Band bottom of a rectangular array of quantum dots with plane group p2mm

A particle in the infinite continuum has H = −∇²/(4π²) + V. The cell is spanned by perpendicular vectors of lengths 1 and 1.25. With centres in fractional coordinates, V = −8 in discs of radius 0.12 centred at (1/4, 1/2) and (3/4, 1/2); V = −15 in discs of radius 0.09 centred at (0.3, 0.2), (0.3, 0.8), (0.7, 0.2) and (0.7, 0.8); and V = 0 elsewhere. Bound its least energy E₀.

Bounds are rounded outwards (lower ones down, upper ones up), and each term in a sum's upper bound is rounded up. Percentage widths come from the printed numbers.

The discs fill f = 2×π×0.12²/1.25 ≈ 0.072382 and 4×π×0.09²/1.25 ≈ 0.08143 of the cell. So ⟨V⟩ ≈ −1.801, its variance is σ² ≈ 19.712, and −15 ≤ E₀ ≤ −1.80. Wave vectors are listed in the reciprocal basis, so exp(2πi G·r) is periodic for integers G = (h, j), and |G|² = h² + 0.64j². The ground state is periodic, and every wave but the constant has kinetic energy t = |G|² ≥ 0.64. Temple's bound fails, since 0.64 − 15 doesn't exceed ⟨V⟩. Capping all those t at 0.64 lowers H to 0.64 + V minus 0.64 times the projector on the constant. So E is a lower bound if 0.64 + V − E is positive, with harmonic mean at least 0.64. At E = −14.42 that mean is 1/(0.072382/7.06 + 0.08143/0.06 + 0.846188/15.06) ≈ 0.702.

The Fourier coefficients are V(G) = Σ V f F S, where F = 2J₁(x)/x at x = 2π|G| × radius, and S is the mean of exp(−2πi G·r) over the centres. Let w sum |V(G)|² over a set of equivalent G, so that by Parseval the w total σ². Off the constant, H ≥ t − 15, so by the Schur complement any E below −14.36 with Σ w/(t − 15 − E) ≤ ⟨V⟩ − E is a lower bound. Try E = −14.37, with F and w calculated from unrounded values:

G | count | t | x | F | S | w | w/(t − 0.63) ≤
(0, 1) | 2 | 0.64 | 0.60, 0.45 | 0.955, 0.975 | −1, 0.309 | 0.068631 | 6.864
(1, 0) | 2 | 1 | 0.75, 0.57 | 0.931, 0.961 | 0, −0.309 | 0.263 | 0.711
(1, 1) | 4 | 1.64 | 0.97, 0.72 | 0.888, 0.936 | 0, −0.095 | 0.0477 | 0.048
(0, 2) | 2 | 2.56 | 1.21, 0.90 | 0.829, 0.901 | 1, −0.809 | 0.337 | 0.175
(1, 2) | 4 | 3.56 | 1.42, 1.07 | 0.767, 0.864 | 0, 0.25 | 0.279 | 0.096
(2, 0) | 2 | 4 | 1.51, 1.13 | 0.741, 0.848 | −1, −0.809 | 3.214 | 0.954
(2, 1) | 4 | 4.64 | 1.62, 1.22 | 0.705, 0.826 | 1, −0.25 | 0.0972 | 0.025
(0, 3) | 2 | 5.76 | 1.81, 1.36 | 0.643, 0.787 | −1, −0.809 | 2.644 | 0.516

The remaining 12.7615, or 65% of σ², has t ≥ 6.56 and adds at most 2.153. The total, 11.542, is under ⟨V⟩ − E ≥ 12.569, so E₀ ≥ −14.37, which beats −14.42.

Now keep all waves below t = Λ, and write [g] for a function's matrix in them. Schur's bound subtracts ([V²] − [V]²)/(Λ − 15 − E) from [V]. Capping the kinetic energy at Λ replaces [V] by [1/(Λ + V − E)]⁻¹ − Λ + E, since a positive g is at least [1/g]⁻¹. Either way, E is a lower bound if t plus that matrix has no eigenvalue below E.

waves | Λ | Ritz (upper) | Schur | capped | width/(⟨V⟩ − E₀) | time
1 | 0.640 | −1.80 | −15.78 | −14.42 | 237% | 5 ms
9 | 2.56 | −2.22 | −15.49 | −12.77 | 198% | 7 ms
23 | 6.56 | −3.65 | −13.59 | −10.28 | 124% | 9 ms
71 | 18.6 | −6.27 | −9.16 | −7.87 | 30% | 15 ms
199 | 51.6 | −7.08 | −7.33 | −7.30 | 4.1% | 51 ms
603 | 153 | −7.132 | −7.175 | −7.173 | 0.77% | 0.8 s

So −7.173 ≤ E₀ ≤ −7.132. The table's percentages take ⟨V⟩ − E₀ as 5.331. From 71 waves on, the width falls about as Λ^−1.7. The Ritz state has kinetic energy 4.5, and 0.037% and 78% of its weight in the two sets of discs, which fill 7.2% and 8.1%.

Second-order perturbation theory has Σw/t ≈ 0.107 + 0.263 + 0.029 + 0.132 + 0.078 + 0.804 + 0.021 + 0.459, plus at most 1.946. Its energy, in [−5.64, −3.69], is provably too high.

At other strengths:

V scaled by | ⟨V⟩ | capped, one wave | E₀ from 199 waves
−1 | 1.80 | 0.09 | [0.606, 0.621]
0.25 | −0.45 | −3.18 | [−0.676, −0.668]
1 | −1.80 | −14.42 | [−7.30, −7.08]
4 | −7.20 | −59.42 | [−49.1, −47.7]